A sum of squares for eight Majorana fermions with eight couplings

The γᵢ are Hermitian, with γᵢγⱼ + γⱼγᵢ = 2δᵢⱼ, and act on 16 states, of both fermion parities. A string is a Hermitian product such as iγ₁γ₂, and squares to 1. Enclose the lowest eigenvalue E₀ of
  (a) H = −iγ₂γ₆ + γ₁γ₃γ₄γ₅ + 2γ₁γ₃γ₅γ₇ + 2γ₂γ₃γ₄γ₈ + γ₂γ₃γ₆γ₇ + 2γ₂γ₄γ₅γ₇ − 2γ₃γ₄γ₅γ₈ − 2γ₃γ₅γ₇γ₈
  (b) H = iγ₂γ₆ + γ₁γ₃γ₄γ₅ − γ₁γ₃γ₅γ₇ + γ₂γ₃γ₄γ₈ − γ₂γ₃γ₆γ₇ − γ₂γ₄γ₅γ₇ − γ₃γ₄γ₅γ₈ − γ₃γ₅γ₇γ₈

Bounds are rounded outwards (lower ones down, upper ones up). Unless stated otherwise, percentages come from the rounded numbers as printed.

(a) Giving each term its own lowest eigenvalue, E₀ ≥ −13. The aim is to write the energy as a constant plus squares A†A, whose means cannot be negative. Take
  A₁ = 2 − γ₁γ₂γ₅γ₆ − γ₁γ₂γ₅γ₈ + γ₂γ₅γ₆γ₈ − γ₁γ₄γ₇γ₈ + γ₄γ₆γ₇γ₈
    A₁² = 9 − 4γ₁γ₂γ₅γ₆ − 4γ₁γ₂γ₅γ₈ + 4γ₂γ₅γ₆γ₈ − 4γ₁γ₄γ₇γ₈ + 4γ₄γ₆γ₇γ₈
  A₂ = 2γ₂γ₃γ₄γ₈ − 6γ₂γ₄γ₅γ₇ − 2γ₃γ₅γ₇γ₈ − 2γ₁γ₂γ₃γ₄ + γ₃γ₄γ₅γ₆ − γ₁γ₂γ₃γ₇ + 2γ₂γ₃γ₇γ₈
    A₂² = 54 − 24γ₃γ₅γ₇γ₈ − 8γ₂γ₄γ₅γ₇ − 4γ₂γ₅γ₆γ₈ + 4γ₁γ₄γ₇γ₈ + 24γ₂γ₃γ₄γ₈ + 24γ₁γ₃γ₅γ₇ + 12γ₂γ₃γ₆γ₇ + 12γ₁γ₃γ₄γ₅ − 24γ₃γ₄γ₅γ₈ − 4γ₄γ₆γ₇γ₈ + 4γ₁γ₂γ₅γ₈ + 4γ₁γ₂γ₅γ₆
  A₃ = 8γ₂ − 3iγ₆ + 8γ₄γ₅γ₇
    A₃†A₃ = 137 − 48iγ₂γ₆ + 128γ₂γ₄γ₅γ₇
Let W = 4A₁² + 4A₂² + A₃†A₃, and compare it with the energy term by term:
operator | coefficient in W | in 48H
iγ₂γ₆ | −48 | −48
γ₁γ₃γ₄γ₅ | 4·12 = 48 | 48
γ₁γ₃γ₅γ₇ | 4·24 = 96 | 96
γ₂γ₃γ₄γ₈ | 4·24 = 96 | 96
γ₂γ₃γ₆γ₇ | 4·12 = 48 | 48
γ₂γ₄γ₅γ₇ | 4·(−8) + 128 = 96 | 96
γ₃γ₄γ₅γ₈ | 4·(−24) = −96 | −96
γ₃γ₅γ₇γ₈ | 4·(−24) = −96 | −96
γ₁γ₂γ₅γ₆ | 4·(−4) + 4·4 = 0 | 0
γ₁γ₂γ₅γ₈ | 4·(−4) + 4·4 = 0 | 0
γ₂γ₅γ₆γ₈ | 4·4 + 4·(−4) = 0 | 0
γ₁γ₄γ₇γ₈ | 4·(−4) + 4·4 = 0 | 0
γ₄γ₆γ₇γ₈ | 4·4 + 4·(−4) = 0 | 0
1 | 4·9 + 4·54 + 137 = 389 | 0
So 48H = W − 389. As ⟨W⟩ ≥ 0, E₀ ≥ −389/48 ≥ −8.1042.

For an upper bound, start from the uniform mixture with γ₂γ₄γ₅γ₇ = γ₂γ₃γ₆γ₇ = γ₂γ₃γ₄γ₈ = −1. With c = cos θ and s = sin θ, U = exp(iθG/2) has U†PU = cP + i·sPG if P anticommutes with G. Apply U in turn for
  G = iγ₁γ₂γ₄γ₅γ₇γ₈, c₁ = 15/17, s₁ = 8/17
  G = iγ₂γ₅, c₂ = 12/13, s₂ = −5/13
  G = γ₄γ₅γ₆γ₇, c₃ = 24/25, s₃ = 7/25
Only products of the fixed strings have nonzero means in the starting state, so ⟨iγ₂γ₆⟩ = s₃ = 7/25, ⟨γ₁γ₃γ₄γ₅⟩ = s₁s₂ = −40/221, ⟨γ₁γ₃γ₅γ₇⟩ = −s₁c₂ = −96/221, ⟨γ₂γ₃γ₄γ₈⟩ = −c₁c₂c₃ = −864/1105, ⟨γ₂γ₃γ₆γ₇⟩ = −c₂ = −12/13, ⟨γ₂γ₄γ₅γ₇⟩ = −c₃ = −24/25, ⟨γ₃γ₄γ₅γ₈⟩ = −c₁s₂ = 75/221, ⟨γ₃γ₅γ₇γ₈⟩ = c₁c₂ = 180/221. This gives ⟨H⟩ = −7/25 − 40/221 + 2·(−96/221) + 2·(−864/1105) − 12/13 + 2·(−24/25) − 2·(75/221) − 2·(180/221) = −8889/1105 ≤ −8.0443.

Hence −8.1042 ≤ E₀ ≤ −8.0443, a gap of 0.74% of the trial energy's depth below the spectrum's mean (at 0). Numerically (uncertified) E₀ ≈ −8.0561, so the lower bound has 80% of the slack. Of the unrounded lower bound's slack in the ground state, in shares rounded to add up, the squares in turn hold 24%, 34%, 42%.

(b) Term by term, E₀ ≥ −8. Take
  A₁ = 5 + 3γ₁γ₃γ₄γ₅ − 3γ₂γ₃γ₆γ₇ − 3γ₃γ₄γ₅γ₈ + γ₂γ₅
    A₁†A₁ = 53 + 30γ₁γ₃γ₄γ₅ − 30γ₂γ₃γ₆γ₇ − 30γ₃γ₄γ₅γ₈ − 6γ₁γ₂γ₃γ₄ + 6γ₃γ₅γ₆γ₇ + 6γ₂γ₃γ₄γ₈
  A₂ = 6γ₂γ₃γ₆γ₇ + γ₂γ₅ − 5γ₁γ₂γ₅γ₆ + γ₃γ₄γ₅γ₆ − 4γ₂γ₅γ₆γ₈ − 2γ₄γ₆γ₇γ₈
    A₂†A₂ = 83 − 12γ₃γ₅γ₆γ₇ − 60γ₁γ₃γ₅γ₇ − 28γ₂γ₄γ₅γ₇ − 52γ₃γ₅γ₇γ₈ + 32γ₂γ₃γ₄γ₈ − 2γ₂γ₃γ₄γ₆ + 10γ₁γ₂γ₃γ₄
  A₃ = 8 + 7iγ₂γ₆ + 2γ₂γ₃γ₄γ₈ − 4γ₂γ₄γ₅γ₇ + γ₁γ₈
    A₃†A₃ = 134 + 112iγ₂γ₆ + 32γ₂γ₃γ₄γ₈ − 64γ₂γ₄γ₅γ₇ − 16γ₃γ₅γ₇γ₈ + 4γ₁γ₂γ₃γ₄
Let W = 4A₁†A₁ + 2A₂†A₂ + A₃†A₃:
operator | in W | in 120H
iγ₂γ₆ | 112 | 120
γ₁γ₃γ₄γ₅ | 4·30 = 120 | 120
γ₁γ₃γ₅γ₇ | 2·(−60) = −120 | −120
γ₂γ₃γ₄γ₈ | 4·6 + 2·32 + 32 = 120 | 120
γ₂γ₃γ₆γ₇ | 4·(−30) = −120 | −120
γ₂γ₄γ₅γ₇ | 2·(−28) − 64 = −120 | −120
γ₃γ₄γ₅γ₈ | 4·(−30) = −120 | −120
γ₃γ₅γ₇γ₈ | 2·(−52) − 16 = −120 | −120
γ₁γ₂γ₃γ₄ | 4·(−6) + 2·10 + 4 = 0 | 0
γ₃γ₅γ₆γ₇ | 4·6 + 2·(−12) = 0 | 0
γ₂γ₃γ₄γ₆ | 2·(−2) = −4 | 0
1 | 4·53 + 2·83 + 134 = 512 | 0
So 120H = W − 512 + 8iγ₂γ₆ + 4γ₂γ₃γ₄γ₆. As ⟨W⟩ ≥ 0 and no string's mean exceeds 1 in size, E₀ ≥ (−512 − 8 − 4)/120 = −131/30 ≥ −4.3667.

For an upper bound, start from the uniform mixture with iγ₁γ₅ = iγ₂γ₆ = iγ₃γ₇ = −1. Apply U in turn for
  G = iγ₁γ₈, c₁ = 21/29, s₁ = −20/29
  G = iγ₂γ₄γ₅γ₆γ₇γ₈, c₂ = 15/17, s₂ = 8/17
  G = iγ₁γ₂γ₄γ₅γ₆γ₇, c₃ = 4/5, s₃ = −3/5
  G = iγ₁γ₂γ₄γ₅γ₇γ₈, c₄ = 40/41, s₄ = 9/41
Then ⟨iγ₂γ₆⟩ = −c₄ = −40/41, ⟨γ₁γ₃γ₄γ₅⟩ = c₂s₃c₄ = −360/697, ⟨γ₁γ₃γ₅γ₇⟩ = c₁c₃c₄ + s₁s₂s₃c₄ = 15264/20213, ⟨γ₂γ₃γ₄γ₈⟩ = −c₁c₃s₄ − s₁s₂s₃s₄ = −17172/101065, ⟨γ₂γ₃γ₆γ₇⟩ = c₂c₃ = 12/17, ⟨γ₂γ₄γ₅γ₇⟩ = 0, ⟨γ₃γ₄γ₅γ₈⟩ = s₂c₄ = 320/697, ⟨γ₃γ₅γ₇γ₈⟩ = −s₁c₂c₄ = 12000/20213. This gives ⟨H⟩ = −40/41 − 360/697 − 15264/20213 − 17172/101065 − 12/17 − 320/697 − 12000/20213 ≤ −4.1758.

Hence −4.3667 ≤ E₀ ≤ −4.1758, a gap of 4.6% of the trial energy's depth below the spectrum's mean (at 0). Numerically E₀ ≈ −4.2840, so the upper bound has 57% of the slack. The squares hold 4%, 16%, 37%, and the leftover terms 43%.